The order of the low levels of NeN¹⁵⁺ at R = 0.4 bohr

Two electrons move in the continuum around fixed nuclei: Ne and N are a distance R apart, where R = 0.4. In atomic units Ĥ = h₁ + h₂ + 1/r₁₂, with h = −∇²/2 − 10/r_Ne − 7/r_N. Energies omit the nuclear repulsion, 70/0.4 = 175. The point group is C∞v, of whose rotations about the z axis only multiples of 45° are used to sort the states. Levels are numbered 1¹Σ⁺, 2¹Σ⁺, … in each sector. How much of their order can be proved?

Bounds are rounded outwards (lower ones down, upper ones up). Gaps come from the printed numbers.

The states of h below −7.6 are counted by the eigenvalues above 1 of its Birman–Schwinger kernel. Expanding that in 1300 Sturmians, with a bound on the rest, shows that eigenvalue number 30 is at most 0.964, so there are only 29: 9×σ + 6×π + 3×δ + φ. Gaussian orbitals |i⟩ approximate those, and 3×σ + 2×π more allow for correlation. Bounds on their residuals prove h ≥ Σ eᵢ|i⟩⟨i| − 7.6(1 − P), where P projects on all 36. These are the main ones used below, with their radius about the centre of charge, their mean inverse distance from each kind of centre (which shows where they sit) and their e:

orbital | √⟨r²⟩ | ⟨1/r_Ne⟩ | ⟨1/r_N⟩ | e
1σ | 0.226 | 9.59 | 2.87 | −68.296
2σ | 0.309 | 3.39 | 7.20 | −46.622
1π | 0.434 | 2.87 | 2.44 | −27.157
3σ | 0.597 | 2.73 | 1.71 | −22.927
4σ | 0.53 | 2.64 | 2.76 | −19.338
5σ | 0.75 | 1.69 | 2.22 | −17.602

Without repulsion a configuration has its bare energy, the sum of its e. A state with an electron outside P is only known to lie above −68.296 − 7.6 = −75.896, a ceiling on every bound from these orbitals. Bazley's projection restores part of the repulsion: by Cauchy–Schwarz, 1/r₁₂ is at least the operator that is (Q r₁₂ Q)⁻¹ on a set Q of configurations and 0 elsewhere, so that replacement lowers every level. Here Q holds all 1296 products, and the true Ĥ in the same space gives upper bounds (14 s). Each gap is relative to the level's distance below the one-electron ion at −68.287.

level | leading configuration (uncertified) | its bare energy | lower | upper | gap
1¹Σ⁺ | (1σ)² over 99% | −68.296 − 68.296 = −136.592 | −131.392 | −130.806 | 0.94%
1³Σ⁺ | 1σ 2σ over 99% | −68.296 − 46.622 = −114.918 | −112.421 | −112.363 | 0.13%
2¹Σ⁺ | 1σ 2σ 99% | −68.296 − 46.622 = −114.918 | −111.598 | −111.313 | 0.66%
1³Π | 1σ 1π over 99% | −68.296 − 27.157 = −95.453 | −93.008 | −92.931 | 0.31%
1¹Π | 1σ 1π 99% | −68.296 − 27.157 = −95.453 | −92.706 | −92.516 | 0.78%
3¹Σ⁺ | (2σ)² 81% | −46.622 − 46.622 = −93.244 | −89.305 | −88.891 | 2.0%
2³Σ⁺ | 1σ 3σ over 99% | −68.296 − 22.927 = −91.223 | −89.158 | −89.105 | 0.25%
4¹Σ⁺ | 1σ 3σ 81% | −68.296 − 22.927 = −91.223 | −88.880 | −88.685 | 0.96%
3³Σ⁺ | 1σ 4σ 98% | −68.296 − 19.338 = −87.634 | −85.527 | −85.397 | 0.76%
5¹Σ⁺ | 1σ 4σ 98% | −68.296 − 19.338 = −87.634 | −85.329 | −85.038 | 1.7%
4³Σ⁺ | 1σ 5σ 98% | −68.296 − 17.602 = −85.898 | −84.400 | −84.357 | 0.27%

The same calculation puts every other level at −84.317 or above, so exactly 5·1 + 1·2 + 4·3 + 1·6 = 25 states lie lower, counting each level's spin and spatial degeneracy. The proved order is 1¹Σ⁺ < 1³Σ⁺ < 2¹Σ⁺ < 1³Π < 1¹Π < {3¹Σ⁺, 2³Σ⁺} < 4¹Σ⁺ < 3³Σ⁺ < 5¹Σ⁺ < 4³Σ⁺, with overlapping enclosures in braces.

Separate Temple–Lehmann bounds with correlated Gaussians narrow 1¹Σ⁺ to [−130.8231202, −130.8230376], 1³Σ⁺ to [−112.366444, −112.366277], 2¹Σ⁺ to [−111.32474, −111.32414] and 1³Π to [−92.93927, −92.93678].

Where one configuration makes up at least half of both a triplet and a singlet of the same symmetry, the best of these enclosures test Hund's rule. The means are those of the pure configuration in each spin:

configuration | levels | ⟨r₁₂⟩ | ⟨1/r₁₂⟩ | singlet − triplet | lower level
1σ 2σ | 1³Σ⁺, 2¹Σ⁺ | 0.441, 0.380 | 2.55, 3.60 | [1.041537, 1.042304] | triplet
1σ 1π | 1³Π, 1¹Π | 0.463, 0.428 | 2.55, 3.03 | [0.23078, 0.42327] | triplet
1σ 3σ | 2³Σ⁺, 4¹Σ⁺ | 0.551, 0.537 | 2.15, 2.59 | [0.225, 0.473] | triplet
1σ 4σ | 3³Σ⁺, 5¹Σ⁺ | 0.540, 0.526 | 2.27, 2.64 | [0.068, 0.489] | triplet